A strict-correlation bound on the ground state of three electrons hopping on 5 sites of a square lattice

A finite lattice model has three spin-polarized electrons, at most one per site. The sites are A (0,0), B (1,0), C (2,0), D (3,0), E (1,1):

  A B C D
    E

The softened Coulomb pair energy 240/(r + 1) is rounded to w = 120, 99, 80, 74, 60 at squared distances r² = 1, 2, 4, 5, 9. An attraction −w to each of B, C and E (−170 on the site itself) gives the rounded site energies v = A −299, B −410, C −389, D −274, E −389. With n_i counting the particles on site i, the Hamiltonian is Ĥ = T + Σ v_i n_i + W, where W is the total repulsion and T hops with amplitude −t = −50 along the bonds AB, BC, BE, CD. E₀ is its lowest eigenvalue.

Bounds are rounded outwards (lower ones down, upper ones up). Gaps come from the printed numbers.

The pair energies are
    B   C   D   E
A 120  80  60  99
B     120  80 120
C         120  99
D              74

Upper bounds. Without hopping, the best configuration (list of occupied sites) is BCE, with repulsion 120 + 120 + 99 = 339 and site energy −1188, so E₀ ≤ −849. A trial vector from diagonalizing 10 states gives E₀ ≤ −923.26, with ⟨n⟩ = A 0.42, B 0.65, C 0.72, D 0.28, E 0.93. Gaps are relative to the 74.26 that hopping gains.

Lower bounds. For any potential u, Ĥ = (T + Σ (v_i + u_i) n_i) + (W − Σ u_i n_i). The first part describes free fermions, and is at least the sum of its lowest filled levels, which are rounded down here. The second is classical, and is at least its minimum over the 10 configurations.
1. Take u = 0. The filled levels sum to −481.67 − 399.65 − 352.32 = −1233.64. The classical minimum is 233, at ADE. So E₀ ≥ −1000.64 (gap 104%).
2. Take u = −v, which leaves bare hopping. The filled levels sum to −92.39 − 38.27 + 0.00 = −130.66. The classical minimum is 339 − 1188 = −849, at BCE. So E₀ ≥ −979.66 (gap 76%).
3. Take the mean field of the trial occupations, Σ_{j≠i} w_ij ⟨n_j⟩, rounded and shifted: u = (32, 59, 25, 20, 0). The filled levels sum to −445.62 − 385.95 − 323.80 = −1155.37. The classical minimum is 260 − 111 = 149, at ABD. So E₀ ≥ −1006.37 (gap 112%).
4. Maximize over u, which is Kohn–Sham theory with the strictly correlated functional, and round: u = (26, 87, 65, 0, 45). The filled levels sum to −412.69 − 350.41 − 306.17 = −1069.27. The classical minimum is 320 − 178 = 142, at ABC (tied with ACE, BCE and BDE). So E₀ ≥ −927.27 (gap 5.4%).

Before u is rounded, mixtures of the free ground states and of the classical minima share one density, A 0.44, B 0.62, C 0.68, D 0.32, E 0.93 (uncertified; rounding makes them total 2.99). The determinant of the filled levels is itself a trial state, with energy at most −922.4. The gap of 4.01 has two sources: the trial vector lies 0.72 above step 4's sum of levels and 3.29 above its classical minimum. Eight of the vector's likeliest configurations are
configuration | repulsion W | Σu | W − Σu above its minimum | probability
BCE | 120 + 120 + 99 = 339 | 197 | 0 | 0.387
ACE | 80 + 99 + 99 = 278 | 136 | 0 | 0.260
BDE | 80 + 120 + 74 = 274 | 132 | 0 | 0.171
ADE | 60 + 99 + 74 = 233 | 71 | 20 | 0.073
ABC | 120 + 80 + 120 = 320 | 178 | 0 | 0.048
ABE | 120 + 99 + 120 = 339 | 158 | 39 | 0.024
CDE | 120 + 99 + 74 = 293 | 110 | 41 | 0.019
ABD | 120 + 60 + 80 = 260 | 113 | 5 | 0.016

Changing the hopping, with u optimized anew and each gap relative to that hopping's gain:
t | E₀ ≥, with u = 0 | E₀ ≥, best u | E₀ ≤ | gap
2 | −955.1 | −849.160089 | −849.159933 | 0.098%
8 | −956.2 | −851.5783 | −851.5421 | 1.4%
20 | −962.3 | −865.02 | −864.21 | 5.3%
50 | −1000.7 | −927.27 | −923.26 | 5.4%
80 | −1061.6 | −1000.47 | −995.13 | 3.7%
200 | −1355.9 | −1307.64 | −1301.53 | 1.4%